Deep tunnelling of CD₃ in 2-fluoroanisole

The CD₃ group of 2-fluoroanisole (SMILES COc1ccccc1F), with the dihedral C(also bonded to C and F)–C–O–C near 175°, turns about its C–O bond. In cm⁻¹, on 2π-periodic functions,

H = −2.68 d²/dφ² + V, V = 1285(1 − cos 3φ)/2 − 286(1 − cos 6φ)/2.

V was fitted to MP2/def2-TZVP energies along a relaxed scan, and F = 2.68 comes from the reduced moment of inertia; the rounded numbers define H.

The ground state, of energy E₀, has period 2π/3. The lowest level whose state gains a phase exp(2πi/3) over that angle lies higher by δ. Bound δ without subtracting two energies. All claims are about this model, not about experiment.

Bounds on E₀, δ and the integrals M and R are rounded outwards (lower ones down, upper ones up), but the tabulated q± and ψ± to the nearest. Ratios, percentages and bounds on δ come from the printed numbers.

Put θ = 3φ, let ψ be the ground state, and write M = ∫ψ² dθ and R = ∫ψ⁻² dθ over one period. Write the other state as fψ, with f(θ + 2π) = exp(2πi/3)f(θ). Then δ = min 24.12∫ψ²|f′|²/∫ψ²|f|². Over any period f changes by √3|f|, so by Cauchy–Schwarz 3|f|² ≤ R∫ψ²|f′|², and δ ≥ 72.36/(MR). Since 4·286 < 1285, V rises all the way from θ = 0 to π, and ψ falls. Now try f = 1 + (exp(2πi/3) − 1)t, with t(θ) = R⁻¹∫₀^θ ψ⁻². It has |f|² = 1 − 3t(1 − t), and ψ²t ≤ θ/R up to π, so ∫ψ²|f|² ≥ M − 3π²/R and δ ≤ 72.36/(MR − 3π²).

A rough E₀ is enough. With c = cos θ, exp(1.6c) has local energy 294.7528 − 603.908c + 347.7472c² ≥ 32.5, which is Barta's lower bound. The state cos^8(θ/2) has ⟨c⟩ = 8/9 and energy 24.12·8²/60 + 1285/18 − 286·17/(9·10) ≈ 25.73 + 71.39 − 54.02. So 32.5 ≤ E₀ ≤ 43.1.

Start at the barrier top with ψ = 1, ψ′ = 0, and follow ψ″ = qψ, q = (V − E₀)/24.12, into the well. By Sturm's comparison a larger q makes ψ larger. On 4 steps of 45°, use q₊ = (max V − 32.5)/24.12 or q₋ = (min V − 43.1)/24.12, with values of ψ± at each step's end:

θ | V | q₋ | q₊ | ψ₋ | ψ₊
180° to 135° | 1285.0 to 953.8 | 37.76 | 51.93 | 62.4 | 144
135° to 90° | 953.8 to 356.5 | 12.99 | 38.20 | 1430 | 19900
90° to 45° | 356.5 to 45.2 | 0.08640 | 13.43 | 5560 | 476000
45° to 0° | 45.2 to 0.0 | −1.787 | 0.5259 | held | 2000000

The first entries are cosh(6.145π/4) and cosh(7.206π/4). ψ₋ is held constant from the step on which it would turn down, since the true ψ keeps rising. Integrating exactly, M ≤ 2∫ψ₊² ≤ 2.66×10¹² and R ≤ 2∫ψ₋⁻² ≤ 0.326, which already proves δ ≥ 8.34×10⁻¹¹ cm⁻¹. The table refines the steps, and its starred rows use 43.042 ≤ E₀ ≤ 43.043, from 13 plane waves and a Schur complement.

steps | M | R | δ | upper/lower | time
4 | [7.02×10⁷, 2.66×10¹²] | [0.277, 0.326] | [8.34×10⁻¹¹, 3.73×10⁻⁶] | 45000 | 1 ms
20 | [5.96×10⁹, 6.19×10¹⁰] | [0.2777, 0.2811] | [4.15×10⁻⁹, 4.38×10⁻⁸] | 11 | 2 ms
100 | [1.34×10¹⁰, 2.81×10¹⁰] | [0.2780, 0.2796] | [9.20×10⁻⁹, 1.95×10⁻⁸] | 2.1 | 7 ms
500 | [1.57×10¹⁰, 2.40×10¹⁰] | [0.2781, 0.2795] | [1.07×10⁻⁸, 1.66×10⁻⁸] | 1.55 | 40 ms
2500 | [1.62×10¹⁰, 2.32×10¹⁰] | [0.2781, 0.2795] | [1.11×10⁻⁸, 1.61×10⁻⁸] | 1.45 | 200 ms
2500* | [1.630×10¹⁰, 1.658×10¹⁰] | [0.279382, 0.279396] | [1.562×10⁻⁸, 1.589×10⁻⁸] | 1.017 | 200 ms
20000* | [1.6421×10¹⁰, 1.6455×10¹⁰] | [0.2793881, 0.2793898] | [1.5739×10⁻⁸, 1.5773×10⁻⁸] | 1.0022 | 1.4 s

At 2500 steps the rough E₀ accounts for 95% of ln(upper/lower). In the end E₀ is known to 0.001 cm⁻¹ and δ to 3.4×10⁻¹¹, or 0.22% of itself; subtraction would need both levels to 13 digits (uncertified, it gives 1.5756×10⁻⁸). Half a tunnelling period of the CD₃ group in 2-fluoroanisole is about 0.0011 s. Mathieu's deep-well formula 144.72·√(2/π)·s^(3/4)·exp(−4√s), with s = 1285/24.12 ≈ 53.2753 and the term −286(1 − cos 6φ)/2 ignored, gives 4.76×10⁻¹⁰, or 0.0302 times the lower bound.

Gaps and ratios use the printed bounds unless stated. Intermediate decimals and uncertified values are each rounded from full precision. The final bounds are the row with 20000 steps, and the worked staircase is the first row.